The saturation field of a spin-½ Heisenberg strip with three sites, one triangle and two squares per cell

Each cell n ∈ ℤ has spins aₙ, bₙ and cₙ of length ½ (ħ = 1), and

H = H₀ − h Sᶻ_total, with H₀ = Σₙ [−aₙ·bₙ − aₙ·cₙ + 0.5 (aₙ·aₙ₊₁ + bₙ·cₙ) − bₙ·cₙ₊₁ − cₙ·aₙ₊₂].

Bracket h_sat, the least h at which the polarized state is a ground state.

Bounds and percentage ranges are rounded outwards (lower ends down, upper ends up), but values after ≈ are rounded to the nearest. Excesses come from the printed numbers.

The polarized state has ⟨H₀⟩ = −4 × 1/4 + 2 × 0.5 × 1/4 = −0.75 per cell. A magnon (one spin lowered by a step) of momentum k costs an eigenvalue of h + T, where the Hermitian matrix T has

T_aa = 1 + 0.5 cos k, T_bb = 0.75, T_cc = 1.25, T_ab = −0.5, T_ac = −0.5 (1 + e^(−2ik)), T_bc = 0.25 − 0.5 e^(ik).

With u = cos k, det(h + T) = h³ + 0.5uh² + 3h² − u²h + 1.25uh + 2.375h − u³ − 0.375u² + 1.0625u + 0.3125. This is h(h² + 3.5h + 2.625) at k = 0 and h³ + 2.5h² + 0.125h − 0.125 at k = π. Over all k, the largest root in h occurs at k ≈ 0.853π. Below it a magnon lowers the energy, so h_sat ≥ h₁ ≈ 0.212686.

For each spin let ν = ½ − Sᶻ and β = S⁺. Then, summing the quadratic form over sites, H = const + β†(h + T)β + V, with

V = Σₙ [−ν(aₙ)ν(bₙ) − ν(aₙ)ν(cₙ) + 0.5 [ν(aₙ)ν(aₙ₊₁) + ν(bₙ)ν(cₙ)] − ν(bₙ)ν(cₙ₊₁) − ν(cₙ)ν(aₙ₊₂)].

Magnons attract through ν(aₙ)ν(bₙ), ν(aₙ)ν(cₙ), ν(bₙ)ν(cₙ₊₁) and ν(cₙ)ν(aₙ₊₂), so h₁ might not suffice.

N magnons that change H₀ by E prove h_sat ≥ −E/N. Each row below limits the span from the first magnon to the last, in sites ordered a₁, b₁, c₁, a₂, …, which cramps the larger N.

N | greatest span | states | momentum | mean span | h_sat ≥ | above h₁?
2 | 48 | 144 | 0.28π | 14.6 | 0.21148 | no
3 | 24 | 828 | 0.57π | 11.7 | 0.19364 | no
4 | 16 | 1680 | 0.63π | 9.8 | 0.14170 | no
5 | 12 | 1485 | 0.14π | 9.0 | 0.05942 | no
6 | 12 | 2376 | π | 9.9 | 0.03197 | no

A matrix-product state of bond dimension 16 has ⟨H₀⟩ ≤ −0.799705 and ⟨Sᶻ⟩ ≥ 1.267379 per cell, which gives h_sat ≥ (−0.75 + 0.799705)/(1.5 − 1.267379) ≥ 0.21367.

From above, H is the sum of the translates of

K = −a₂·b₂ − a₂·c₂ + (1/2) a₂·a₃ + (1/4) (b₁·c₁ + b₂·c₂) − b₁·c₂ − c₁·a₃ − h[(1/2) (aᶻ₂ + aᶻ₃ + bᶻ₁ + bᶻ₂ + cᶻ₁ + cᶻ₂)],

whose polarized state lies below all its states with 1, 2, 3 and 4 magnons beyond h ≈ 0.615, 0.512, 0.341 and 0.256 respectively (no larger number needs more than the highest of these), so h_sat ≤ 0.615. Longer runs of sites, and added terms that cancel between translates, give these upper bounds:

best cluster tried of each length | equal shares | best terms added | excess over 0.21367 | time
b₁…a₃ | 0.615 | 0.295 | 38% | 0.07 s
a₁…a₃ | 0.451 | 0.252 | 18% | 0.1 s
c₁…a₄ | 0.441 | 0.236 | 10% | 0.2 s
c₁…b₄ | 0.442 | 0.231 | 8.1% | 0.5 s
a₁…a₄ | 0.373 | 0.228 | 6.7% | 4 s

So 0.21367 ≤ h_sat ≤ 0.228, which exceeds h₁ by 0.46 to 7.21%. The lower bound comes from the matrix-product state, and the upper from the row a₁…a₄, by separate certificates that are not printed.